Sturmian bounds for HeH₇⁸⁺ as a piece of the triangular lattice

Nuclei 1–8, of charges 2, 1, 1, 1, 1, 1, 1, 1, are fixed in the xy plane at (0,2), (1,1), (1,3), (2,2), (3,1), (3,3), (4,0) and (4,4), with x in units of 0.5 and y in units of 0.5√3. An electron in ℝ³, at distances r₁, …, r₈ from them, has H = −½Δ − 2/r₁ − 1/r₂ − … − 1/r₈ in atomic units. We enclose its ground energy E.

Bounds are rounded outwards (lower ones down, upper ones up), and the ratios Mv/v up for E's lower bound and down for its upper one. Gaps and percentages of −E come from the printed bounds.

The point group C₂v makes the sites within {2,3}, {5,6} and {7,8} equivalent. The table gives the distances Rᵢⱼ, the potential of the other charges Zⱼ, and ⟨H⟩ (rounded up) in each nucleus's own 1s orbital. Distances, overlaps and matrices are shown rounded, but used unrounded.
site | to 1 | to 2 | to 3 | to 4 | to 5 | to 6 | to 7 | to 8 | Σ Zⱼ/Rᵢⱼ | 1s energy
1 | 0 | 1 | 1 | 1 | 1.73 | 1.73 | 2.65 | 2.65 | 4.91 | −6.74
2 | 1 | 0 | 1.73 | 1 | 1 | 2 | 1.73 | 3 | 5.99 | −5.27
4 | 1 | 1 | 1 | 0 | 1 | 1 | 2 | 2 | 7.00 | −5.82
5 | 1.73 | 1 | 2 | 1 | 0 | 1.73 | 1 | 2.65 | 5.61 | −5.11
7 | 2.65 | 1.73 | 3 | 2 | 1 | 2.65 | 0 | 3.46 | 3.83 | −3.96
Site 1 gives E ≤ −6.74, and merging all 9 units of charge gives E ≥ −40.5.

In the inner product of −½Δ + k²/2, k/rᵢ = Σₙ Pᵢₙ/n, where Pᵢₙ projects on the n² Sturmians of shell n about site i (hydrogen orbitals, all with exponent k). So H ≥ −k²/2 exactly when K = Σ ZᵢPᵢₙ/n is at most k (Birman–Schwinger). Past shell N, replacing 1/n by 1/(N+1) raises K and gives a lower bound on E, while replacing it by 0 gives an upper bound. As Σₙ Pᵢₙ = 1, either leaves a finite matrix.

For N = 1, K ≤ 4.5 + ½Σ ZᵢPᵢ₁, and that sum's nonzero eigenvalues are those of Mᵢⱼ = S(Rᵢⱼ)Zⱼ, with the overlap S(R) = (1+kR)e^(−kR). For a positive v, the top one lies between the least and greatest (Mv)ᵢ/vᵢ (Collatz–Wielandt). At k = 5.6, S(1) = 0.024, S(1.73) = 0.00066 and the rest are under 0.0005. Here are M, with its columns summed over equivalent sites, and a v:
M | 1 | 2,3 | 4 | 5,6 | 7,8 | v | Mv/v
1 | 2 | 0.049 | 0.024 | 0.001 | <0.001 | 1 | 2.075
2 | 0.049 | 1.001 | 0.024 | 0.025 | 0.001 | 1 | 1.100
4 | 0.049 | 0.049 | 1 | 0.049 | <0.001 | 1 | 1.147
5 | 0.001 | 0.025 | 0.024 | 1.001 | 0.024 | 1 | 1.076
7 | <0.001 | 0.001 | <0.001 | 0.024 | 1.000 | 1 | 1.026
So K ≤ 4.5 + 2.075/2 ≤ 5.6, and E ≥ −15.68.
For the upper bound, K ≥ Σ ZᵢPᵢ₁. At k = 2.5, S(1) = 0.287, S(1.73) = 0.070, S(2) = 0.040, S(2.65) = 0.010, S(3) = 0.0047 and S(3.46) = 0.0017. Here are M, with its columns summed over equivalent sites, and a v:
M | 1 | 2,3 | 4 | 5,6 | 7,8 | v | Mv/v
1 | 2 | 0.575 | 0.287 | 0.140 | 0.020 | 6 | 2.525
2 | 0.575 | 1.070 | 0.287 | 0.328 | 0.075 | 3 | 2.820
4 | 0.575 | 0.575 | 1 | 0.575 | 0.081 | 4 | 2.580
5 | 0.140 | 0.328 | 0.287 | 1.070 | 0.298 | 2 | 2.557
7 | 0.020 | 0.075 | 0.040 | 0.298 | 1.002 | 0 | –
So K reaches 2.525 ≥ 2.5, and E ≤ −3.125.

More shells, with k tuned, give these bounds in interval arithmetic. Only functions invariant under C₂v are needed, as the ground state is positive.
N | functions | tail 9/(N+1) | lower | upper | gap/(−E) | time
1 | 5 | 9/2 | −15.2 | −3.2 | 162% | 50 ms
2 | 18 | 3 | −9.69 | −4.90 | 65% | 40 ms
3 | 44 | 9/4 | −8.17 | −6.05 | 29% | 50 ms
4 | 86 | 9/5 | −7.70 | −6.66 | 14% | 50 ms
6 | 236 | 9/7 | −7.47 | −7.21 | 3.5% | 0.1 s
8 | 500 | 1 | −7.423 | −7.344 | 1.1% | 0.4 s
12 | 1498 | 9/13 | −7.406 | −7.383 | 0.31% | 4.0 s
13 | 1869 | 9/14 | −7.404 | −7.386 | 0.24% | 6.5 s
From N = 8 to 13 the gap falls like N^−3.0. The upper bound passes site 1's −6.74 by N = 6. An uncertified Ritz calculation in 389 Gaussians gives −7.397.

A cut only misprices the weight beyond it. Here, uncertified, are the N = 13 trial state's weights ⟨Pᵢₙ⟩ in percent, the Gaussians' ⟨1/rᵢ⟩ = −∂E/∂Zᵢ, and the same derivative of the N = 2 lower bound.
site | n=1 | 2 | 3 | 4 | 5 | 6 | 7 | 8 | n>8 | ⟨1/rᵢ⟩ | at N=2
1 | 43.1 | 33.2 | 18.0 | 4.5 | 0.6 | 0.2 | 0.1 | 0.1 | 0.2 | 1.66 | 3.89
2 | 12.5 | 32.6 | 35.9 | 13.8 | 2.4 | 1.0 | 0.5 | 0.3 | 1.0 | 1.10 | 1.48
4 | 30.6 | 40.8 | 21.6 | 3.6 | 1.3 | 0.5 | 0.4 | 0.3 | 0.9 | 1.45 | 1.52
5 | 3.8 | 14.3 | 29.9 | 29.8 | 13.3 | 3.4 | 1.8 | 0.9 | 2.8 | 0.783 | 1.35
7 | 0.1 | 0.7 | 4.2 | 13.3 | 25.0 | 26.6 | 15.1 | 5.6 | 9.4 | 0.445 | 1.33
So ⟨−½Δ⟩ ≈ −7.397 + 2×1.66 + 2×1.10 + 1.45 + 2×0.783 + 2×0.445 ≈ 2.0. Cutting only some sites from 8 shells to 2 drops the lower bound from −7.423 to −8.288 for {7,8} (12% of −E), −7.830 for {5,6} (5.5%), −7.553 for {2,3} (1.8%), −7.457 for {1} (0.46%) and −7.457 for {4} (0.46%).